Sum-rule bounds on the frontier π polarizability of triphenylene

Triphenylene, C₁₈H₁₂, has the SMILES c1ccc2c(c1)c1ccccc1c1ccccc21, whose order numbers its heavy atoms. It is held planar, with these (y, z) in Å and their images under y → −y: C1 (0.70, 3.70), C3 (−1.38, 2.50), C4 (−0.71, 1.26), C7 (1.44, −0.01), C8 (2.86, −0.05), C9 (3.56, −1.25), C10 (2.86, −2.46), C11 (1.47, −2.45), C12 (0.73, −1.24). Hydrogens lie on the outer bisectors, with C–H = 1.09 Å. Ĥ is the Coulomb Hamiltonian of 4 of its 18 valence π electrons (116 electrons in all are frozen) in 11 orbitals: π₈² π₉² of Hartree–Fock (RHF) in 6-31G, and the 9 virtual π combinations closest to the STO-3G space. Its rounded integrals define a finite-basis problem, not the continuum one. Energies are in Eh, with totals counted from E(RHF) = −688.417 Eh. The Fock levels are π₈ −0.284 (12% each on C16 and C9), π₉ −0.283 (13% each on C4 and C5), π₁₀ 0.163, π₁₁ 0.163, π₁₂ 0.205, π₁₃ 0.274 (12% each on C17 and C8), π₁₄ 0.276 (14% each on C3 and C6), π₁₅ 0.298, π₁₆ 0.437 (11% each on C16 and C9), π₁₇ 0.440 (13% each on C1 and C2) and π₁₈ 0.535 (11% each on C4 and C5). Percentages are uncertified weights of orbitals on atoms and, below, of vectors in excitations i → a of the RHF determinant (only the largest are listed).

ψ is the lowest of 620 ¹A₁ states (in C₂v). An excited state n, at ω above it, has strength s = |⟨n|Y|ψ⟩|², where Y sums the electrons' coordinates. Bound α_yy = 2Σs/ω, and likewise α_zz, in atomic units, from the sums m_k = Σsωᵏ, which are expectation values in ψ, and a sharp floor under ω. Bounds are rounded outwards. Widths are taken from the printed bounds; other table entries, intermediate steps and diagnostics use unrounded values.

Y takes ψ into 590 excited ¹B₂ states, as 45% π₈ → π₁₁ and 44% π₉ → π₁₀. The lowest (49% π₉ → π₁₀) has ω ≥ Δ = 0.278. Both ψ and Δ come from an untimed diagonalization, and are then verified. The sums are m₀ = 13.3988, m₁ = 4.62016, m₂ = 1.73281 and m₃ = 0.787628. Putting every ω at Δ gives Unsöld's α_yy ≤ 2m₀/Δ = 26.798/0.278 ≈ 96.4. The mean is a₁ = m₁/m₀ = 0.34482, so by convexity α_yy ≥ 26.798/0.34482 ≈ 77.7. With the variance b₁² = m₂/m₀ − a₁² ≈ 0.01043, the worst case is a 2×2 matrix with elements a₁, b₁ and a* that has one level at Δ. That needs a* = 0.278 + 0.01043/(0.34482 − 0.278) ≈ 0.434, so α_yy ≤ 26.798/(0.34482 − 0.01043/0.4340) ≈ 83.6. From m₃ the true element is a₂ ≈ 1.016, and 26.798/(0.34482 − 0.01043/1.016) > 80.09 is a lower bound again. In general the sums through m_2k fix k Lanczos steps, and α_yy = 2m₀/(a₁ − b₁²/(a₂ − b₂²/…)). As the derivatives of 1/ω alternate in sign, this is too low when cut off after a_k (Gauss), and too high when closed by the a* that puts a pole at Δ (Radau):
k | a_k | b_k | a* | α_yy ≥ | ≤ | width/middle
1 | 0.3448 | 0.1021 | 0.4340 | 77.7 | 83.6 | 7.3%
2 | 1.016 | 0.3209 | 0.4548 | 80.09 | 80.81 | 0.89%
3 | 1.140 | 0.3706 | 0.4784 | 80.337 | 80.430 | 0.12%
4 | 1.303 | 0.5166 | 0.6017 | 80.364 | 80.382 | 0.022%

The 4 steps take 1 ms. At k = 2, Gauss puts the rounded strengths 13.11 at 0.330 and 0.29 at 1.031, and Radau 4.72 at 0.278, 8.51 at 0.366 and 0.17 at 1.172. The uncertified spectrum's main lines are 9.38 at 0.322 (41% π₈ → π₁₂), 3.37 at 0.334 (47% π₈ → π₁₂) and 0.187 at 0.529 (37% π₉ → π₁₇). Radau's pole at Δ gives 42% of its bound, but the real level only 2.3×10⁻⁵% of α_yy. The upper side has 61% of the unrounded slack. The oscillator strengths sum to 2m₁ = 9.24, against 4 active electrons, and Kirkwood's continuum formula 4m₀²/4 = 179.5 is no lower bound here: it exceeds the upper one.

Z takes ψ into 619 excited ¹A₁ states, as 44% π₉ → π₁₁, 44% π₈ → π₁₀ and 4.5% π₉ → π₁₂. The lowest (48% π₈ → π₁₀) has ω ≥ Δ = 0.263. Here m₀ = 13.21, so α_zz ≤ 26.41/0.263 ≈ 101, and then:
k | a_k | b_k | a* | α_zz ≥ | ≤ | width/middle
1 | 0.3450 | 0.09997 | 0.3849 | 76.5 | 82.8 | 7.9%
2 | 1.014 | 0.3249 | 0.4308 | 78.81 | 79.57 | 0.96%
3 | 1.146 | 0.3745 | 0.4590 | 79.051 | 79.148 | 0.12%

By each table's last row, the difference α_yy − α_zz lies in [1.216, 1.331], and its sign is settled at k = 2. At a frequency ν < 0.278, 2/ω becomes 1/(ω − ν) + 1/(ω + ν). At k = 4, the ν² coefficient of α_yy lies in [747.0, 749.4], and α_yy(ν) in:
ν | k = 1 | k = 2 | k = 4
0.083 | [82.4, 90.6] | [85.4, 86.7] | [85.868, 85.906]
0.17 | [102, 126] | [108.9, 114.0] | [110.02, 110.30]
0.25 | [163, 375] | [187, 266] | [194.0, 201.8]